Consistent marginals for the spin-½ Heisenberg two-leg ladder with ring exchange

Each cell n ∈ ℤ has spins aₙ and bₙ of length ½ (ħ = 1), and

H = Σₙ [aₙ·aₙ₊₁ + bₙ·bₙ₊₁ + 0.75 aₙ·bₙ + 0.1 R(aₙ, bₙ, bₙ₊₁, aₙ₊₁)],

where R is the cyclic permutation of four spins plus its inverse. Bound the ground-state energy per cell, e, by requiring a cluster's density matrix to look translation invariant.

Gaps and percentages come from the printed, rounded numbers, unless stated otherwise.

On the consecutive sites b₁, a₂, b₂, a₃, b₃, a₄ (written b₁…a₄), sharing each term equally among its copies gives

K = (1/2) (a₂·a₃ + a₃·a₄ + b₁·b₂ + b₂·b₃) + (3/8) (a₂·b₂ + a₃·b₃) + (1/10) R(a₂, b₂, b₃, a₃),

whose translates add up to H. The sectors of K begin at −0.8875 for total spin 0 (5 multiplets), −1.12234 for 1 (9), −0.556 for 2 (5) and 0.8875 for 3 (1). So e ≥ −1.1224 (bounds are verified and rounded outwards). Averaged over translations, the true state has the same reduced density matrix (marginal) on b₁…a₃ and b₂…a₄, and minimizing ⟨K⟩ under that condition raises the bound to −1.0845. To see what matters, each row below requires one more operator to have the same mean on all its copies in the cluster. Each was picked for its gain and simplicity, from up to 13 tried at that step.

operator | copies' means in the previous optimal density matrix | e ≥ | part of the full gain so far | lost if only this row is dropped (from unrounded values)
aₙ·aₙ₊₁ | −0.35, −0.55 | −1.1137 | 23% | 54%
bₙ·bₙ₊₁ | −0.59, −0.31 | −1.0950 | 72% | 54%
bₙ·aₙ₊₁ | 0.210, 0.175, 0.210 | −1.0845 | 100% | 28%

The multipliers of these conditions add terms that cancel between translates. Rounded, they give the certificate

K′ = 0.64 a₂·a₃ + 0.36 a₃·a₄ + 0.36 b₁·b₂ + 0.64 b₂·b₃ + 0.375 a₂·b₂ + 0.375 a₃·b₃ + 0.1 R(a₂, b₂, b₃, a₃) + 0.195 b₁·a₂ − 0.39 b₂·a₃ + 0.195 b₃·a₄.

The sectors of K′ begin at −1.0825 for total spin 0, −1.08454 for 1, −0.671 for 2 and 0.8875 for 3. So e ≥ −1.0846. The last row's −1.0845 uses the multipliers before rounding, in a separate certificate.

On a₁…b₄, equal shares give −1.1181, and equal marginals on a₁…b₃ and a₂…b₄ give −1.0704.

operator | copies' means in the previous optimal density matrix | e ≥ | part of the full gain so far | lost if only this row is dropped (from unrounded values)
(aₙ·bₙ)(aₙ₊₁·bₙ₊₁) | 0.17, 0.05, 0.17 | −1.0994 | 39% | 7%
aₙ·bₙ | −0.37, −0.17, −0.17, −0.37 | −1.0832 | 73% | 57%
(aₙ·aₙ₊₁)(bₙ·bₙ₊₁) | 0.225, 0.160, 0.225 | −1.0704 | 100% | 27%

Rounded, the multipliers of these conditions give

K″ = 0.34 a₁·a₂ + 0.32 a₂·a₃ + 0.34 a₃·a₄ + 0.34 b₁·b₂ + 0.32 b₂·b₃ + 0.34 b₃·b₄ − 0.02 a₁·b₁ + 0.36 a₂·b₂ + 0.39 a₃·b₃ + 0.02 a₄·b₄ + 0.04 R(a₁, b₁, b₂, a₂) + 0.02 R(a₂, b₂, b₃, a₃) + 0.04 R(a₃, b₃, b₄, a₄) − 0.2 (a₁·b₁)(a₂·b₂) + 0.32 (a₂·b₂)(a₃·b₃) − 0.12 (a₃·b₃)(a₄·b₄) + 0.22 (a₁·a₂)(b₁·b₂) − 0.4 (a₂·a₃)(b₂·b₃) + 0.18 (a₃·a₄)(b₃·b₄).

The lowest sectors of K″ begin at −1.07273 for total spin 0, −1.030 for 1 and −0.897 for 2. So e ≥ −1.0728. The last row's −1.0704 uses the multipliers before rounding, in a separate certificate.

Matrix-product states of bond dimension χ give e ≤ −0.854 (χ = 2), −0.976 (χ = 4), −0.994 (χ = 8), −0.999 (χ = 16) and −1.000 (χ = 32). The best product state found has −0.688, so the correlation energy is about 0.312. The table's three lower bounds impose no condition, equal means for the terms of H, and equal marginals. The gap from the third to −1.000 is given relative to the correlation energy.

best cluster tried of each length | states | no condition | terms of H | marginals | gap | time
a₁…a₃ | 32 | −1.274 | −1.241 | −1.240 | 77% | 0.04 s
b₁…a₄ | 64 | −1.1224 | −1.095 | −1.0845 | 27% | 0.04 s
a₁…a₄ | 128 | −1.130 | −1.087 | −1.078 | 25% | 0.08 s
a₁…b₄ | 256 | −1.1181 | −1.0704 | −1.0704 | 23% | 0.1 s
a₁…a₅ | 512 | −1.097 | −1.053 | −1.044 | 14% | 0.2 s
b₁…a₆ | 1024 | −1.075 | −1.037 | −1.029 | 9.3% | 0.5 s
a₁…a₆ | 2048 | −1.075 | −1.034 | −1.029 | 9.3% | 6 s

Hence −1.029 ≤ e ≤ −1.000. The lower bound comes from the marginals on b₁…a₆, by a separate certificate that is not printed. On a₁…a₆, operators outside H close 15% of the gap left at −1.034.

uncertified mean | optimum on 6 spins | on 11 | trial state
aₙ·aₙ₊₁ | −0.439 | −0.423 | −0.406
bₙ·bₙ₊₁ | −0.439 | −0.423 | −0.406
aₙ·bₙ | −0.261 | −0.263 | −0.279
R(aₙ, bₙ, bₙ₊₁, aₙ₊₁) | −0.101 | 0.154 | 0.213
bₙ·aₙ₊₁ | 0.201 | 0.203 | 0.203

The optimum has entropy 1.74 bits on b₁…a₄ but 2.15 on b₁…a₃, a drop that no translation-invariant state can have. On a₁…a₆ the drop is 1.1 bits.

With coefficient g on O = R(aₙ, bₙ, bₙ₊₁, aₙ₊₁), equal marginals within a₁…a₅ and freshly optimized trial states with χ ≤ 16 give:

g | e ≥ | e ≤ | product state | gap | ⟨O⟩ at the optimum | in the trial state
0.05 | −1.057 | −1.018 | −0.688 | 12% | 0.388 | 0.530
0.1 | −1.044 | −0.999 | −0.688 | 14% | 0.142 | 0.232
0.15 | −1.042 | −0.996 | −0.688 | 15% | −0.071 | −0.086
0.2 | −1.051 | −1.006 | −0.688 | 14% | −0.289 | −0.331
0.3 | −1.108 | −1.061 | −0.688 | 13% | −0.890 | −0.749